Building a superpotential for the cut-off Coulomb potential, one function at a time

In the continuum in three dimensions, H = −½∇² + V(r) in atomic units, with V(r) = −1/(r + 0.25). Bound the lowest level E with ℓ = 3 and with ℓ = 6 by factorizing H. Errors are relative to the binding energy.

Bounds are rounded outwards (lower ones down, upper ones up). Errors come from the printed numbers, unless stated otherwise; those marked "under" are worst cases, rounded up.

For ℓ = 3 and any φ(r), let A = d/dr − 4/r + φ. On reduced radial functions H = ½A†A + L, where L = V + ½(φ′ + 8φ/r − φ²), so E ≥ inf L (Barta), as A†A ≥ 0. If the solution of Au = 0 has a finite norm and energy, it gives the upper bound ⟨L⟩. Maximizing inf L is a convex problem. Of 27 candidate terms, each step adds the one that does best and can be rounded and proved in interval arithmetic, with near ties going to the shorter formula. A few of the others, picked by rank, are compared with it, using unrounded and uncertified optima. The tables give each step's bounds, L at a few radii, and the time to round and prove the lower bound. Errors are measured from the middle of the node count's interval.

1. Alone, a constant leaves an error of 0.42%. Using 1/(50 + r) instead would make it 16 times as large, and using e^(−0.02r) instead would make it 21 times as large. With φ = 0.243, L = 0.972/r − 0.0295245 − 1/(0.25 + r) ≥ −0.03032, tightest at r ≈ 17. Here u = r⁴ exp(−0.243r).
2. Adding r/√(100 + r²) removes 93% of the error. That gain would be 95% as large with e^(−0.1r), 80% with 1/(5 + r) and under 1% with 1/r. With φ = 0.2272 + 0.0169r/√(100 + r²), L = 0.9088/r − 0.02580992 − 1/(0.25 + r) + 0.07605/√(100 + r²) − 0.00383968r/√(100 + r²) − 0.000142805r²/(100 + r²) − 0.00845r²/(100 + r²)^(3/2) ≥ −0.0302025, tightest at r ≈ 20. Here u = r⁴ exp(−0.2272r − 0.0169√(100 + r²)).
3. Adding r/(400 + r²) removes 53% of the error. That gain would be 92% as large with r e^(−0.0025r²), 68% with r/√(2500 + r²) and under 1% with 1/r. With φ = 0.2273 + 0.01838r/√(100 + r²) − 0.055r/(400 + r²), φ′ = 1.838/(100 + r²)^(3/2) + 0.055(20 + r)(r − 20)/(400 + r²)² and L ≥ −0.030198, tightest at r ≈ 9.9 and 21.
4. Adding r e^(−0.04r²) removes 43% of the error. That gain would be 37% as large with r/√(25 + r²). With φ = 0.22718 + 0.0185r/√(100 + r²) − 0.0556r/(400 + r²) − 0.0003r e^(−0.04r²), φ′ = 1.85/(100 + r²)^(3/2) + 0.0556(20 + r)(r − 20)/(400 + r²)² + 0.000012(2r² − 25)e^(−0.04r²) and L ≥ −0.0301963, tightest at r ≈ 7.8 and 19.

A validated node count gives −0.0301940271 < E < −0.0301940270.
step | lower | error | upper | error | L(7) | L(12) | L(18) | L(25) | L(40) | time
1 | −0.03032 | 0.42% | −0.0301919 | 0.0070% | −0.02860 | −0.03016 | −0.03032 | −0.03025 | −0.03007 | 9 ms
2 | −0.0302025 | 0.028% | −0.030194009 | 0.000060% | −0.0301587 | −0.0301939 | −0.0302014 | −0.0301962 | −0.0301425 | 50 ms
3 | −0.030198 | 0.013% | −0.030194010 | 0.000056% | −0.0301353 | −0.0301961 | −0.0301975 | −0.0301975 | −0.0301959 | 0.1 s
4 | −0.0301963 | 0.0075% | −0.0301940196 | 0.000025% | −0.0301901 | −0.0301946 | −0.0301962 | −0.0301952 | −0.0301934 | 0.2 s

Refitting without one term multiplies the final unrounded error by 98000 (a constant), 26 (r/√(100 + r²)), 3.5 (r/(400 + r²)) and 1.8 (r e^(−0.04r²)). At step 4 the dual optimum (uncertified), the lowest-energy distribution that these terms can't rule out, puts probabilities 0.1009, 0.8744 and 0.0247 at r ≈ 8.045, 18.36 and 88.37. Its ⟨r⟩ ≈ 19.0 and ⟨V⟩ ≈ −0.0594 compare with the true 18.6 and −0.0594.

For ℓ = 6, L = V + ½(φ′ + 14φ/r − φ²).

1. Alone, a constant leaves an error of 0.077%. Using 1/(200 + r) instead would make it 38 times as large, and using e^(−0.005r) instead would make it 47 times as large. With φ = 0.1414, L = 0.9898/r − 0.00999698 − 1/(0.25 + r) ≥ −0.0101016, tightest at r ≈ 49. Here u = r⁷ exp(−0.1414r).
2. Adding r/(100 + r²) removes 91% of the error. That gain would be 97% as large with r/√(2500 + r²). With φ = 0.142088 − 0.039r/(100 + r²), L = 0.994616/r − 0.010094499872 − 1/(0.25 + r) − 0.2925/(100 + r²) + 0.005541432r/(100 + r²) + 0.0382395r²/(100 + r²)² ≥ −0.01009453, tightest at r ≈ 46 and ∞. Here u = r⁷ (100 + r²)^(0.0195) exp(−0.142088r).
3. Adding r/√(100 + r²) removes 92% of the error. That gain would be 96% as large with e^(−0.1r). With φ = 0.1378 − 0.0333r/(100 + r²) + 0.0042489r/√(100 + r²), φ′ = 0.0333(10 + r)(r − 10)/(100 + r²)² + 0.42489/(100 + r²)^(3/2) and L ≥ −0.010093889, tightest at r ≈ 33 and 61.

A validated node count gives −0.0100938319 < E < −0.0100938318.
step | lower | error | upper | error | L(20) | L(39) | L(52) | L(67) | L(90) | time
1 | −0.0101016 | 0.077% | −0.010093806 | 0.00026% | −0.009890 | −0.0100952 | −0.0101011 | −0.0100937 | −0.0100795 | 10 ms
2 | −0.01009453 | 0.0069% | −0.01009383115 | 6.9×10⁻⁶% | −0.0100486 | −0.01009422 | −0.01009442 | −0.01009406 | −0.01009379 | 50 ms
3 | −0.010093889 | 0.00057% | −0.01009383180 | under 1×10⁻⁶% | −0.01008742 | −0.010093852 | −0.010093870 | −0.010093877 | −0.010093679 | 80 ms

At step 3 the dual optimum (uncertified), the lowest-energy distribution that these terms can't rule out, puts probabilities 0.25 and 0.75 at r ≈ 33.6 and 58.9. Its ⟨r⟩ ≈ 52.6 and ⟨V⟩ ≈ −0.0201 compare with the true 53.1 and −0.0201.

These factorizations alone put the excitation energy between 0.0201001 and 0.0201025.